Casimir inequalities for a spin-½ Heisenberg branched chain with four sites and two pendant spins per cell

Each cell n ∈ ℤ has spins aₙ, bₙ, cₙ and dₙ of length ½ (ħ = 1), and

H = Σₙ [2 aₙ·bₙ + 3 (bₙ·cₙ + bₙ·bₙ₊₁) + 4 cₙ·dₙ].

Bound the ground-state energy per cell, e, in exact rationals by adding angular momenta.

Bounds and percentage ranges are rounded outwards (lower ends down, upper ends up). The gap and percentages come from the printed bounds.

Averaged over n, let x = ⟨aₙ·bₙ⟩, y = ⟨bₙ·cₙ⟩, z = ⟨bₙ·bₙ₊₁⟩ and u = ⟨cₙ·dₙ⟩, so that e = 2x + 3y + 3z + 4u. A block here is two groups of spins, with one coupling inside each and one between them. The pairs in a group of total length A add up to [A(A + 1) − Σs(s + 1)]/2, and groups of lengths A ≥ B have a scalar product in [−B(A + 1), AB]. A block's lowest level is a linear inequality on the means, and a linear program combines these.

Single bonds give x ≥ −3/4, y ≥ −3/4, z ≥ −3/4 and u ≥ −3/4, so e ≥ −3/2 − 9/4 − 9/4 − 3 = −9.

Blocks of three spins:
- b₂·(b₁ + a₂) ≥ −½×(1 + 1), so x + z ≥ −1 (the last optimum had −3/2).
- c₁·(b₁ + d₁) ≥ −½×(1 + 1), so y + u ≥ −1 (was −3/2).
- b₂·(b₁ + b₃) ≥ −½×(1 + 1), so z ≥ −1/2 (was −3/4).
Then e = 2(x + z) + 3(y + u) + z + u ≥ −2 − 3 − 1/2 − 3/4 = −25/4 = −6.25. An optimal point is x = −1/2, y = −1/4, z = −1/2, u = −3/4.

Blocks of four spins:
- b₂·(b₁ + a₂ + b₃) ≥ −½×(3/2 + 1), so x + 2z ≥ −5/4 (was −3/2).
Then e = (x + z) + (x + 2z) + 3(y + u) + u ≥ −1 − 5/4 − 3 − 3/4 = −6. An optimal point is x = −3/4, y = −1/4, z = −1/4, u = −3/4. Such blocks of five or six gain nothing in x, y, z and u alone.

All two-group blocks of up to six among nine consecutive spins (ordered a₁, b₁, c₁, d₁, a₂, …), with 26 unknowns, stay at −6.

From above, take products of blocks in which two groups at full length are coupled to their least total spin. The projection theorem gives the moments, and a bond between blocks has their product. Periods of 1 and 2 cells were searched.
- Single spins, repeated every two cells: point a₁, c₁, b₂, d₂ up and b₁, d₁, a₂, c₂ down. Then x = −1/4, y = −1/4, z = −1/4 and u = −1/4, so e ≤ −3.
- Pairs, repeated every cell: couple a₁ with b₁ to a singlet, so that ⟨a₁·b₁⟩ = −3/4; likewise c₁ with d₁. Then x = −3/4, y = 0, z = 0 and u = −3/4, so e ≤ −9/2 = −4.5.
- Up to five spins, repeated every two cells: couple a₁ + b₂ (spin 1) with b₁ + a₂ (spin 1) to a singlet, so that, for example, ⟨a₁·b₁⟩ = −1/2; couple c₁ with d₁ to a singlet, so that ⟨c₁·d₁⟩ = −3/4; likewise c₂ with d₂. Then x = −1/2, y = 0, z = (−1/2 + 0)/2 = −1/4 and u = −3/4, so e ≤ −19/4 = −4.75.

Numerically, locally translation-invariant density matrices on 11 spins certify e ≥ −5.372 (1 s for the best cluster tried), and a matrix-product state of bond dimension 32 certifies e ≤ −5.272 (0.8 s). The gap between the rational bounds −6 and −19/4 is 1.25, about 24% of |e| ≈ 5.272. By the numerical bounds, the rational lower bound's own error is 50 to 59% of that gap.

The matrix-product state has x = −0.517, y = −0.206, z = −0.275 and u = −0.699 (uncertified). Its excess over −6 is the sum of each inequality's slack times its multiplier:

inequality | slack | multiplier | product
x + z ≥ −1 | 0.208 | 1 | 0.208
x + 2z ≥ −5/4 | 0.183 | 1 | 0.183
y + u ≥ −1 | 0.095 | 3 | 0.285
u ≥ −3/4 | 0.051 | 1 | 0.051

These products, from the rounded means, add up to 0.727.

With coupling J on the u bonds, e = 2x + 3y + 3z + Ju. Other blocks then matter too:
- b₁·(c₁ + b₂) ≥ −½×(1 + 1), so y + z ≥ −1.
- b₁·(a₁ + c₁ + b₂) ≥ −½×(3/2 + 1), so x + y + z ≥ −5/4.
- b₂·(b₁ + c₂ + b₃) ≥ −½×(3/2 + 1), so y + 2z ≥ −5/4.
- b₂·(b₁ + a₂ + c₂ + b₃) ≥ −½×(2 + 1), so x + y + 2z ≥ −3/2.

J | optimal x, y, z, u | e ≥
0 to 1 | −1/4, −3/4, −1/4, −1/4 | −7/2 − (1/4)J
1 to 12 | −3/4, −1/4, −1/4, −3/4 | −3 − (3/4)J